Testing 14 moments of four fermion modes

The c are fermion operators, and n = c†c. Does any state have these means?
  (a) ⟨n₃⟩ = 0.34, ⟨n₄⟩ = 0.66, ⟨n₁n₂⟩ = 0.32, ⟨n₁n₃⟩ = 0.02, ⟨n₁n₄⟩ = 0.02, ⟨n₂n₃⟩ = 0, ⟨n₂n₄⟩ = 0.32, ⟨n₃n₄⟩ = 0.32, ⟨c†₃c₄⟩ = 0.02, ⟨n₁c†₃c₄⟩ = 0.02, ⟨n₂c†₁c₄⟩ = −0.32, ⟨n₂c†₃c₄⟩ = 0, ⟨n₃c†₁c₄⟩ = −0.08, ⟨n₄c†₁c₃⟩ = 0.08
  (b) ⟨n₃⟩ = 0.3, ⟨n₄⟩ = 0.5, ⟨n₁n₂⟩ = 0.55, ⟨n₁n₃⟩ = 0.2, ⟨n₁n₄⟩ = 0, ⟨n₂n₃⟩ = 0.05, ⟨n₂n₄⟩ = 0.05, ⟨n₃n₄⟩ = 0.05, ⟨c†₃c₄⟩ = −0.35, ⟨n₁c†₃c₄⟩ = −0.1, ⟨n₂c†₁c₄⟩ = −0.05, ⟨n₂c†₃c₄⟩ = −0.15, ⟨n₃c†₁c₄⟩ = 0.3, ⟨n₄c†₁c₃⟩ = 0
  (c) ⟨n₃⟩ = 0.7, ⟨n₄⟩ = 0.3, ⟨n₁n₂⟩ = 0.2, ⟨n₁n₃⟩ = 0.45, ⟨n₁n₄⟩ = 0.05, ⟨n₂n₃⟩ = 0.05, ⟨n₂n₄⟩ = 0.05, ⟨n₃n₄⟩ = 0.2, ⟨c†₃c₄⟩ = 0.2, ⟨n₁c†₃c₄⟩ = 0.15, ⟨n₂c†₁c₄⟩ = −0.1, ⟨n₂c†₃c₄⟩ = 0.05, ⟨n₃c†₁c₄⟩ = −0.3, ⟨n₄c†₁c₃⟩ = 0.1
  (d) ⟨n₃⟩ = 0.45, ⟨n₄⟩ = 0.55, ⟨n₁n₂⟩ = 0.25, ⟨n₁n₃⟩ = 0, ⟨n₁n₄⟩ = 0.45, ⟨n₂n₃⟩ = 0.1, ⟨n₂n₄⟩ = 0.15, ⟨n₃n₄⟩ = 0.05, ⟨c†₃c₄⟩ = −0.4, ⟨n₁c†₃c₄⟩ = −0.1, ⟨n₂c†₁c₄⟩ = 0.25, ⟨n₂c†₃c₄⟩ = −0.1, ⟨n₃c†₁c₄⟩ = 0.1, ⟨n₄c†₁c₃⟩ = −0.05

(a) For A = x₁·c†₃c₂c₁ + x₂·c†₃c₄c₂ + x₃·c†₄c₂c₁ + x₄·n₄c₂ with real x, every state has ⟨A†A + AA†⟩ = xᵀMx ≥ 0 (the T2 condition). Here Mᵢⱼ is the real part of ⟨Oᵢ†Oⱼ + OⱼOᵢ†⟩, for the operators O in A. The given means are real, so the adjoint of each operator has the same mean:
  M₁₁ = ⟨n₃⟩ + ⟨n₁n₂⟩ − ⟨n₁n₃⟩ − ⟨n₂n₃⟩; M₁₂ = −⟨n₂c†₁c₄⟩ + ⟨n₃c†₁c₄⟩; M₁₃ = ⟨c†₃c₄⟩ − ⟨n₁c†₃c₄⟩ − ⟨n₂c†₃c₄⟩; M₁₄ = −⟨n₄c†₁c₃⟩
  M₂₂ = ⟨n₃⟩ − ⟨n₂n₃⟩ + ⟨n₂n₄⟩ − ⟨n₃n₄⟩; M₂₃ = 0; M₂₄ = ⟨c†₃c₄⟩ − ⟨n₂c†₃c₄⟩
  M₃₃ = ⟨n₄⟩ + ⟨n₁n₂⟩ − ⟨n₁n₄⟩ − ⟨n₂n₄⟩; M₃₄ = −⟨n₂c†₁c₄⟩
  M₄₄ = ⟨n₄⟩
With the given numbers, M = [[0.64, 0.24, 0, −0.08], [0.24, 0.34, 0, 0.02], [0, 0, 0.64, 0.32], [−0.08, 0.02, 0.32, 0.66]]. No principal 2 × 2 minor is negative. Completing squares,
  50xᵀMx = 8(2x₃ + x₄)² + (1/2)(8x₁ + 3x₂ − x₄)² + (1/2)(5x₂ + x₄)² + 24x₄².

No square has a negative coefficient, which proves nothing by itself. But the means are those of 4|1100⟩ + |1010⟩ + |1001⟩ + 4|0101⟩ + 4|0011⟩ (created in the order of the modes), of squared norm 50.

(b) With the given numbers, M = [[0.6, 0.35, −0.1, 0], [0.35, 0.25, 0, −0.2], [−0.1, 0, 1, 0.05], [0, −0.2, 0.05, 0.5]]. Completing squares,
  20xᵀMx = (1/5)(7x₁ + 5x₂ − 4x₄)² + (1/55)(11x₁ − 10x₃ + 28x₄)² + (1/2200)(200x₃ + 67x₄)² − (1899/200)x₄².

The squared forms are independent, so a negative coefficient makes xᵀMx negative for some x, and no state has these means. For example, A = −n₄c₂ + c†₃c₂c₁ − 2c†₃c₄c₂ demands 5⟨n₃⟩ + ⟨n₄⟩ + 4⟨c†₃c₄⟩ + ⟨n₁n₂⟩ − ⟨n₁n₃⟩ − 5⟨n₂n₃⟩ + 4⟨n₂n₄⟩ − 4⟨n₃n₄⟩ + 4⟨n₂c†₁c₄⟩ − 4⟨n₂c†₃c₄⟩ − 4⟨n₃c†₁c₄⟩ + 2⟨n₄c†₁c₃⟩ ≥ 0, but 5·0.3 + 0.5 + 4·(−0.35) + 0.55 − 0.2 − 5·0.05 + 4·0.05 − 4·0.05 + 4·(−0.05) − 4·(−0.15) − 4·0.3 = −0.1.

(c) With the given numbers, M = [[0.4, −0.2, 0, −0.1], [−0.2, 0.5, 0, 0.15], [0, 0, 0.4, 0.1], [−0.1, 0.15, 0.1, 0.3]]. Completing squares,
  20xᵀMx = (1/2)(4x₃ + x₄)² + (1/2)(4x₁ − 2x₂ − x₄)² + (1/2)(4x₂ + x₄)² + (9/2)x₄².

The means pass, and are those of 2|1100⟩ + 3|1010⟩ + |1001⟩ + |0110⟩ + |0101⟩ + 2|0011⟩, of squared norm 20.

(d) With the given numbers, M = [[0.6, −0.15, −0.2, 0.05], [−0.15, 0.45, 0, −0.3], [−0.2, 0, 0.2, −0.25], [0.05, −0.3, −0.25, 0.55]]. Completing squares,
  20xᵀMx = (−x₁ + 3x₂ − 2x₄)² + (1/4)(−4x₁ + 4x₃ − 5x₄)² + (3/4)(−8x₁ + x₄)² − 41x₁².

No state has these means: A = n₄c₂ + c†₃c₂c₁ + c†₃c₄c₂ + 2c†₄c₂c₁ demands 2⟨n₃⟩ + 5⟨n₄⟩ + 6⟨c†₃c₄⟩ + 5⟨n₁n₂⟩ − ⟨n₁n₃⟩ − 4⟨n₁n₄⟩ − 2⟨n₂n₃⟩ − 3⟨n₂n₄⟩ − ⟨n₃n₄⟩ − 4⟨n₁c†₃c₄⟩ − 6⟨n₂c†₁c₄⟩ − 6⟨n₂c†₃c₄⟩ + 2⟨n₃c†₁c₄⟩ − 2⟨n₄c†₁c₃⟩ ≥ 0, but 2·0.45 + 5·0.55 + 6·(−0.4) + 5·0.25 − 4·0.45 − 2·0.1 − 3·0.15 − 0.05 − 4·(−0.1) − 6·0.25 − 6·(−0.1) + 2·0.1 − 2·(−0.05) = −0.2.